Li₃He¹⁰⁺ as a trapezoid: a lower bound from the local energy of a combination of Slater functions

An electron moves around these fixed nuclei, with positions (x, y, z) in bohr:
  1: charge 2 at (−0.19, 0.218, 0)
  2: charge 3 at (−0.19, −0.142, 0)
  3: charge 3 at (0.123, 0.398, 0)
  4: charge 3 at (0.123, −0.322, 0)
E is the ground-state energy. In atomic units, without the constant repulsion between the nuclei, H = −∇²/2 + V, where V is the sum over the nuclei of −(charge)/(distance from the nucleus). Write Δ for ∇².
A variational calculation with many Gaussians gives E ≈ −22.87 (computed). The task is to prove a lower bound without a basis set.

Terms that are alike share a coefficient, and are written as sums:
  Σ is over all the nuclei
  Σ_A is over nucleus 1
  Σ_B is over nucleus 2
  Σ_D is over nucleus 4
  Σ_K is over the pair (1, 2), 0.36 apart
  Σ_L is over the pair (1, 3), 0.36 apart
  Σ_M is over the pair (2, 4), 0.36 apart
  Σ_N is over the pair (3, 4), 0.72 apart
Inside a sum, a is the electron's distance from the first nucleus and b from the second. So |∇a| = 1 and Δa = 2/a, and c = ∇a·∇b is the cosine of the angle between the directions to the two nuclei. Also r² = x² + y² + z².

For a positive function P, which may have cusps but no kink across a surface, the local energy of φ = P is
  W = Hφ/φ = V − ΔP/(2P).
For any state ψ, integration by parts gives ⟨ψ|H − W|ψ⟩ = ∫|∇ψ − ψ∇φ/φ|²/2 ≥ 0, so E ≥ inf W (Barta's inequality). If P is a linear combination of fixed functions, W ≥ a given bound is one linear constraint on the coefficients for each point, so the best bound comes from linear programs, and needs no integrals. Only a few constraints are active. Adding a multiple of f to P changes W at the rate ((V − W)f − Δf/2)/P. The sum of these rates, weighted by the active constraints' Lagrange multipliers, is the rate at which the best bound starts to change, so it gives the coefficient's sign. The exception is an f that outgrows P far away, as a negative coefficient would then make P negative. Limits are for ε → 0⁺. Where W diverges, the constraint is that its leading coefficient is not negative, and the rates are those of that coefficient. The rates use the printed coefficients. Multipliers and optimized values are only computed. The multipliers add up to 1, apart from those where W diverges, and negligible ones are left out. “Proved” means that P > 0 and W ≥ the bound were verified for all configurations by interval arithmetic on boxes, with 1/r as a coordinate far away, and with each pole bounded through its coefficient. Proved bounds are rounded down, and the gaps and their percentages come from the bounds and E as printed.

Far away, W tends to −k²/2 if P falls off as exp(−kr), so the bound can only approach E if k ≤ √(−2E) ≈ 6.76. Start with equal orbitals on all the nuclei, P = Σ(exp(−6.1a)). At a nucleus, W has a pole with coefficient 6.1/P minus the charge. For one nucleus of each kind:
  nucleus 1: P ≈ 1.244, coefficient 2.904
  nucleus 2: P ≈ 1.244, coefficient 1.904
  nucleus 3: P ≈ 1.145, coefficient 2.328
  nucleus 4: P ≈ 1.145, coefficient 2.328
No pole is negative, and E ≥ −32.9 is proved, which leaves a gap of 10 to the computed E. W is lowest at (0.04, 0.01, 0), 0.28 from nucleus 2, which is constraint (1).

Each new term comes from a scan of simple ones, with exponents and constants sized from the variational calculation. Every candidate in turn is added, with all the coefficients roughly optimized, and is set aside if that fails or makes them very large. One of the rest is picked by how close its bound comes to the computed E, with a penalty for a long formula. The other candidates shown are sampled afterwards, favouring those that gain, but leaving out any that beat it or nearly tie. Pairs of the candidates shown are tried too, though some may be skipped. A pair is kept only if it looks clearly better than those tried that include the term picked and have no tiny coefficient. The search also tries dropping a term that it added earlier. These tries are reported only when they are adopted.

Round 1. About 160 candidates are tried for a term βf, including these:
  f = x² exp(−6.1√(0.3 + r²))/(0.3 + r²), Δf = (2/(0.3 + r²) − 42.7x²/((0.3 + r²)√(0.3 + r²)) − 14x²/(0.3 + r²)² + 37.21r²x²/(0.3 + r²)² + 30.5r²x²/((0.3 + r²)²√(0.3 + r²)) + 8r²x²/(0.3 + r²)³) exp(−6.1√(0.3 + r²)).
  f = Σ_K((b² − a²) exp(−10b)), Δf = Σ_K((20a²/b − 60b − 100a² + 40ac + 100b²) exp(−10b)).
  f = Σ_N(exp(−3.05a − 6.1b)), Δf = Σ_N((−6.1/a − 12.2/b + 9.3025(5 + 4c)) exp(−3.05a − 6.1b)).
  f = exp(−10√(0.1 + r²)), Δf = (100r²/(0.1 + r²) + 10r²/((0.1 + r²)√(0.1 + r²)) − 30/√(0.1 + r²)) exp(−10√(0.1 + r²)).
  f = exp(−10√(0.3 + r²)), Δf = (100r²/(0.3 + r²) + 10r²/((0.3 + r²)√(0.3 + r²)) − 30/√(0.3 + r²)) exp(−10√(0.3 + r²)).
  f = Σ_N(ab exp(−5a − 5b)), Δf = Σ_N((2a/b + 2b/a − 10a(2 + c) − 10b(2 + c) + 2c + 50ab(1 + c)) exp(−5a − 5b)).
With all the coefficients optimized again:
  f | rate at (1) | best β | bound
  x² exp(−6.1√(0.3 + r²))/(0.3 + r²) | −0.19 | −4.2 | −32.1
  Σ_K((b² − a²) exp(−10b)) | 0.49 | 2.0 | −32.0
  Σ_N(exp(−3.05a − 6.1b)) | 1.2 | 5.7 | −31.1
  exp(−10√(0.1 + r²)) | 3.4 | 6.2 | −28.7
  exp(−10√(0.3 + r²)) | 0.20 | 190 | −28.1
  Σ_N(ab exp(−5a − 5b)) | 0.11 | 98 | −29.7
Keep exp(−10√(0.3 + r²)), so that P = Σ(exp(−6.1a)) + β exp(−10√(0.3 + r²)).
With β = 190, E ≥ −28.2 is proved, which leaves a gap of 5.3.
At the optimum, the active constraints are:
  (1) (−0.05, −0.27, 0), 0.18 from nucleus 4: multiplier 0.95
  (2) (0.22, 0.01, 0.76), 0.84 from nucleus 4: multiplier 0.05

Round 2. About 160 candidates are tried for a term γf, including these:
  f = Σ_M((b − a) exp(−6.1b)), Δf = Σ_M((−2/a + 2/b − 12.2(b − a)/b + 12.2(c − 1) + 37.21(b − a)) exp(−6.1b)).
  f = Σ_M(exp(−6.1a)/(0.3 + b)), Δf = Σ_M((−12.2/(a(0.3 + b)) + 37.21/(0.3 + b) − 2/(b(0.3 + b)²) + 12.2c/(0.3 + b)² + 2/(0.3 + b)³) exp(−6.1a)).
  f = Σ_K(b exp(−6.1a)), Δf = Σ_K((2/b − 12.2b/a + 37.21b − 12.2c) exp(−6.1a)). It outgrows P far away, so γ ≥ 0.
  f = Σ_B(a exp(−6.1a)), Δf = Σ_B((2/a − 24.4 + 37.21a) exp(−6.1a)). It outgrows P far away, so γ ≥ 0.
  f = Σ_D(a³ exp(−6.1a)), Δf = Σ_D((12a − 48.8a² + 37.21a³) exp(−6.1a)). It outgrows P far away, so γ ≥ 0.
With all the coefficients optimized again:
  f | rates at (1), (2) | weighted sum | best γ | bound
  Σ_M((b − a) exp(−6.1b)) | 3.4, 0.057 | 3.2 | 0.62 | −26.6
  Σ_M(exp(−6.1a)/(0.3 + b)) | 11, −0.11 | 10 | 0.11 | −26.8
  Σ_K(b exp(−6.1a)) | −0.15, 1.0 | −0.093 | no gain (meaning under about 1% of what is left to gain)
  Σ_B(a exp(−6.1a)) | 0.28, 1.2 | 0.33 | 1.3 | −27.9
  Σ_D(a³ exp(−6.1a)) | −0.14, 1.9 | −0.038 | no gain
Keep Σ_M((b − a) exp(−6.1b)), so that P = Σ(exp(−6.1a)) + β exp(−10√(0.3 + r²)) + γ Σ_M((b − a) exp(−6.1b)).
With γ = 0.6 and β = 90, E ≥ −26.7 is proved, which leaves a gap of 3.8.
At the optimum, the active constraints are:
  (1) (0.01, 0.27, 0), 0.17 from nucleus 3: multiplier 0.67
  (2) (0.21, 0.03, 0.68), 0.77 from nucleus 4: multiplier 0.22
  (3) (−0.18, 0.01, 0), 0.15 from nucleus 2: multiplier 0.11

Round 3. So far k = 6.1. Try other values in P = Σ(exp(−ka)) + β exp(−10√(0.3 + r²)) + γ Σ_M((b − a) exp(−kb)), optimizing the coefficients for each:
  k = 4.8: −29.12
  k = 5.4: −27.24
  k = 5.8: −26.60
  k = 6.1: −26.64
  k = 6.3: −27.06
  k = 6.7: −28.45
Keep k = 5.8, so that P = Σ(exp(−5.8a)) + β exp(−10√(0.3 + r²)) + γ Σ_M((b − a) exp(−5.8b)).
With γ = 0.5 and β = 100, E ≥ −26.7 is proved, which leaves a gap of 3.8.

Round 4. About 160 candidates are tried for a term δf, including these:
  f = Σ_A(a exp(−20a)), Δf = Σ_A((2/a − 80 + 400a) exp(−20a)).
  f = Σ_M((a² − b²) exp(−20a)), Δf = Σ_M((−120a + 40b²/a + 400a² − 400b² + 80bc) exp(−20a)).
  f = Σ_N(ab exp(−5a − 5b)).
  f = Σ_M((a² − b²) exp(−10a)), Δf = Σ_M((−60a + 20b²/a + 100a² − 100b² + 40bc) exp(−10a)).
With all the coefficients optimized again:
  f | best δ | bound
  Σ_A(a exp(−20a)) | −5.6 | −25.9
  Σ_M((a² − b²) exp(−20a)) | no gain
  Σ_N(ab exp(−5a − 5b)) | −16 | −26.5
  Σ_M((a² − b²) exp(−10a)) | no gain
Keep Σ_A(a exp(−20a)), so that P = Σ(exp(−5.8a)) + β exp(−10√(0.3 + r²)) + γ Σ_M((b − a) exp(−5.8b)) + δ Σ_A(a exp(−20a)).
With δ = −5.6, γ = 0.9 and β = 100, E ≥ −26 is proved, which leaves a gap of 3.1.

Round 5. About 160 candidates are tried for a term ηf, including these:
  f = Σ_A(a exp(−10a)), Δf = Σ_A((2/a − 40 + 100a) exp(−10a)).
  f = Σ_L((a + b) exp(−2.9a − 2.9b)), Δf = Σ_L((2/a − 5.8(a + b)/a + 2/b − 5.8(a + b)/b − 11.6(1 + c) + 16.82(1 + c)(a + b)) exp(−2.9a − 2.9b)). It outgrows P far away, so η ≥ 0.
  f = Σ_K(exp(−2.9a − 2.9b)/(a + b)), Δf = Σ_K((−5.8/(a(a + b)) − 5.8/(b(a + b)) + 16.82(1 + c)/(a + b) − 2/(a(a + b)²) − 2/(b(a + b)²) + 11.6(1 + c)/(a + b)² + 4(1 + c)/(a + b)³) exp(−2.9a − 2.9b)).
  f = Σ_D(exp(−5.8a)), Δf = Σ_D((33.64 − 11.6/a) exp(−5.8a)).
  f = Σ_A(a² exp(−10a)), Δf = Σ_A((6 − 60a + 100a²) exp(−10a)).
  f = Σ_M(exp(−10a − 10b)), Δf = Σ_M((−20/a − 20/b + 200 + 200c) exp(−10a − 10b)).
With all the coefficients optimized again:
  f | best η | bound
  Σ_A(a exp(−10a)) | no gain
  Σ_L((a + b) exp(−2.9a − 2.9b)) | no gain
  Σ_K(exp(−2.9a − 2.9b)/(a + b)) | 0.0066 | −25.8
  Σ_D(exp(−5.8a)) | −0.18 | −25.7
  Σ_A(a² exp(−10a)) | no gain
  Σ_M(exp(−10a − 10b)) | −0.33 | −25.8
Some of their pairs, including the one that looked best, as ηf + ζg:
  f | g | best η, ζ | bound
  Σ_D(exp(−5.8a)) | Σ_M(exp(−10a − 10b)) | −0.22, 0.24 | −25.7
  Σ_K(exp(−2.9a − 2.9b)/(a + b)) | Σ_D(exp(−5.8a)) | 0.0039, −0.22 | −25.6
  Σ_A(a exp(−10a)) | Σ_K(exp(−2.9a − 2.9b)/(a + b)) | 1.9, 0.029 | −25.4
  Σ_K(exp(−2.9a − 2.9b)/(a + b)) | Σ_A(a² exp(−10a)) | 0.026, 13 | −25.5
Keep Σ_A(a exp(−10a)) and Σ_K(exp(−2.9a − 2.9b)/(a + b)), so that P = Σ(exp(−5.8a)) + β exp(−10√(0.3 + r²)) + γ Σ_M((b − a) exp(−5.8b)) + δ Σ_A(a exp(−20a)) + η Σ_A(a exp(−10a)) + ζ Σ_K(exp(−2.9a − 2.9b)/(a + b)).
With ζ = 0.03, η = 2, δ = −6.7, γ = 0.9 and β = 83, E ≥ −25.5 is proved, which leaves a gap of 2.6.
At the optimum, the active constraints are:
  (1) (0.043, 0.254, 0), 0.16 from nucleus 3: multiplier 0.51
  (2) (0.06, 0.09, 0.6), 0.66 from nucleus 1: multiplier 0.27
  (3) (−0.09, −0.07, 0), 0.12 from nucleus 2: multiplier 0.18
  (4) (−0.116, 0.209, 0), 0.075 from nucleus 1: multiplier 0.04
  (5) (0.123 + ε, −0.322, 0), on nucleus 4: the coefficient of 1/ε in W, multiplier 0.078

Round 6. About 160 candidates are tried for a term κf, including these:
  f = Σ_N(a exp(−5.8b)), Δf = Σ_N((2/a − 11.6a/b + 33.64a − 11.6c) exp(−5.8b)). It outgrows P far away, so κ ≥ 0.
  f = Σ_L(exp(−5.8b)/(0.3 + a)), Δf = Σ_L((−11.6/(b(0.3 + a)) + 33.64/(0.3 + a) − 2/(a(0.3 + a)²) + 11.6c/(0.3 + a)² + 2/(0.3 + a)³) exp(−5.8b)).
  f = Σ_L((a − b) exp(−5.8a)), Δf = Σ_L((2/a − 11.6(a − b)/a − 2/b + 11.6(c − 1) + 33.64(a − b)) exp(−5.8a)).
  f = Σ_L(exp(−5.8b)/(1 + a)), Δf = Σ_L((−11.6/(b(1 + a)) + 33.64/(1 + a) − 2/(a(1 + a)²) + 11.6c/(1 + a)² + 2/(1 + a)³) exp(−5.8b)).
With all the coefficients optimized again:
  f | rates at (1), (2), (3), (4), (5) | weighted sum | best κ | bound
  Σ_N(a exp(−5.8b)) | −0.49, 0.25, −1.7, −0.42, 2.0 | −0.35 | no gain
  Σ_L(exp(−5.8b)/(0.3 + a)) | 12, −0.70, −2.0, 6.6, −0.053 | 5.8 | 0.11 | −25.18
  Σ_L((a − b) exp(−5.8a)) | 2.8, 0.17, 0.56, −4.7, 0.0082 | 1.4 | 0.49 | −24.95
  Σ_L(exp(−5.8b)/(1 + a)) | 3.5, −0.14, −0.85, −0.96, −0.030 | 1.6 | 0.24 | −25.26
Keep Σ_L((a − b) exp(−5.8a)), so that P = Σ(exp(−5.8a)) + β exp(−10√(0.3 + r²)) + γ Σ_M((b − a) exp(−5.8b)) + δ Σ_A(a exp(−20a)) + η Σ_A(a exp(−10a)) + ζ Σ_K(exp(−2.9a − 2.9b)/(a + b)) + κ Σ_L((a − b) exp(−5.8a)).
With κ = 0.5, ζ = 0.07, η = −0.7, δ = −4, γ = 0.98 and β = 70, E ≥ −25 is proved, which leaves a gap of 2.1.

So far, P = Σ(exp(−5.8a)) + 70 exp(−10√(0.3 + r²)) + 0.98 Σ_M((b − a) exp(−5.8b)) − 4 Σ_A(a exp(−20a)) − 0.7 Σ_A(a exp(−10a)) + 0.07 Σ_K(exp(−2.9a − 2.9b)/(a + b)) + 0.5 Σ_L((a − b) exp(−5.8a))
gives E ≥ −25. The gap is 9.3% of the binding energy, −E.

The search went further. Those steps are left out, as each gained little or was not proved, but they did lead to a better bound. The best one proved is E ≥ −24.83, which leaves a gap of 2.0, and comes from
  P = Σ(exp(−5.8a)) + 63 exp(−10√(0.3 + r²)) + 0.99 Σ_M((b − a) exp(−5.8b)) + 0.01 Σ_K(exp(−2.9a − 2.9b)/(a + b)) + 0.6 Σ_L((a − b) exp(−5.8a)) + 0.6 Σ_K((a − b) exp(−5.8a)).